Bosons with frustrated hopping on the sawtooth chain at filling 1/3

Each site of the infinite sawtooth chain (a base chain of A sites, with a tip B joined to both ends of each base bond) holds any number of bosons, n = b†b. An A site (1/2 of all) has 2 tip bonds and 2 base bonds, and a B site has 2 tip bonds.
H = Σ_tip K_ij + Σ_base K_ij + Σ u_i, with K_ij = b_i†b_j + h.c. and u = n(n − 1).
Bound e, the lowest energy per site at mean density ⟨n⟩ = 1/3.

Bounds and percentage ranges are rounded outwards (lower ends down, upper ends up). Gaps and other percentages come from the printed numbers.

Anderson's bound writes H as a sum of overlapping cluster Hamiltonians h, each at least its lowest level. A chemical potential handles the density: replacing u by v = u + 2.83n shifts e by 283/300. Each h conserves N = Σ n, so small N can be diagonalized (levels at or near the minimum are rounded down, to certified floors). For the tail of large N, h is bounded by a sum of one-site floors, since ±K_ij ≤ n_i + n_j.
A tip bond, from A to B, has h = K₁₂ + ¼v₁ + ½v₂. On |0, 2⟩, |1, 1⟩, |2, 0⟩ it is [3.83, √2, 0; √2, 2.1225, √2; 0, √2, 1.915]. For N = 0…2 the lowest levels are 0, 0.0005, 0.309. For whole n the floor is 0.25n² − 0.5425n ≥ 0.6n − 1.285 on A and 0.5n² − 0.085n ≥ 0.6n − 0.185 on B, so h ≥ 0.6N − 1.47, which is at least 0.33 from N = 3 on.
A base bond has h = K₁₂ + ¼(v₁ + v₂). On |0, 2⟩, |1, 1⟩, |2, 0⟩ it is [1.915, √2, 0; √2, 1.415, √2; 0, √2, 1.915]. For N = 0…3 the lowest levels are 0, −0.293, −0.3506, −0.169. For whole n the floor is 0.25n² − 0.5425n ≥ 0.3n − 0.685 on each end, so h ≥ 0.3N − 1.37, which is at least −0.17 from N = 4 on.
So e ≥ −283/300 + 0 + 1/2 × (−0.3506) ≥ −1.119.

For the star of bonds around an A site, let h be 0.73u + 2n at the centre, plus the mean of u + 2.86n + 2K over its 2 tip neighbours, plus the mean of 0.27u + 0.86n + K over its 2 base neighbours. For N = 0…6 the lowest levels are 0, −0.1434, −0.144, −0.029, 0.193, 0.519, 0.947. For whole n the floor is 0.73n² − 1.73n ≥ 0.4n − 1.4 on the centre, 0.5n² − 0.07n ≥ 0.4n on each of 2 tips and 0.135n² − 0.205n ≥ 0.4n − 0.67 on each of 2 tips, so h ≥ 0.4N − 2.74, which is at least 0.06 from N = 7 on. The stars add up to H with u replaced by u + 2.86n, so e ≥ −143/150 + 1/2 × (−0.144) ≥ −1.026.

Trial states bound e from above. The best Gutzwiller product of one-site states that was found has probabilities P(0), P(1), … ≈ 0.445, 0.452, 0.096, 0.007, <0.001, … with |⟨b⟩| = 0.79 on A, and n = 0 on B; its phases are optimized over a 4-site cell. From its unrounded amplitudes, on-site energy 0.1191 and hopping −0.6258 give e ≤ −0.506. Products of clusters of 2 sites, holding 1/2 of the tip bonds, give −0.514. Matrix-product states of bond dimension 2, 4, 8 and 12 give −0.549, −0.557, −0.558 and −0.558.

In the table, a cluster's bonds first have equal weights within a class, each with its share of its ends. Then each u, n and bond gets its own weight. The chemical potential is optimized for every entry. Sectors up to the listed N (lower for a row's smaller clusters) are certified one by one. A star's rim is the bonds among its tips. An asterisk means that the tail's floor is reached, so a higher N could do better. Gaps from the reweighted bounds to −0.558 are relative to T = 0.622, the size of the hopping energy in the matrix-product state.
clusters | sites | N ≤ | states in the largest sector | e ≥ (equal) | e ≥ (reweighted) | gap | seconds
bonds | 2, 2 | 24 | 25 | −1.119 | −1.079 | 84% | 0.4
pairs of adjacent bonds of one class | 3, 3, 3 | 13 | 105 | −1.090 | −1.042* | 78% | 2
triangles | 3 | 8 | 45 | −0.601 | −0.601 | 6.9% | 0.1
stars | 5, 3 | 10 | 1001 | −1.048 | −1.026 | 75% | 2
stars with their rims | 5, 3 | 12 | 1820 | −0.609* | −0.594* | 5.8% | 6

For the stars with their rims, leaving the weights of n, of u or of the bonds unoptimized gives −0.595, −0.595 or −0.595. With all weights free, also making equivalent sites agree on every P(n) up to n = 4 gives −0.587. Thus −0.587 ≤ e ≤ −0.558, and the Gutzwiller bound is too high by 8.3% to 14% of T.

With the hopping scaled by s, using reweighted stars with their rims:
s | e ≥ | Gutzwiller e ≤ | its largest |⟨b⟩|
1/4 | −0.129 | −0.097 | 0.59
1/2 | −0.275 | −0.218 | 0.67
3/4 | −0.429 | −0.355 | 0.74
5/4 | −0.749 (limited by the tail) | −0.664 | 0.80
3/2 | −0.929 (limited by the tail) | −0.825 | 0.80
2 | −1.335 (limited by the tail) | −1.149 | 0.81
As e is concave in s, the true hopping energy at s = 1 is at least (−0.929 + 0.558)/0.5 = −0.742 and at most (−0.558 + 0.129)/0.75 = −0.572.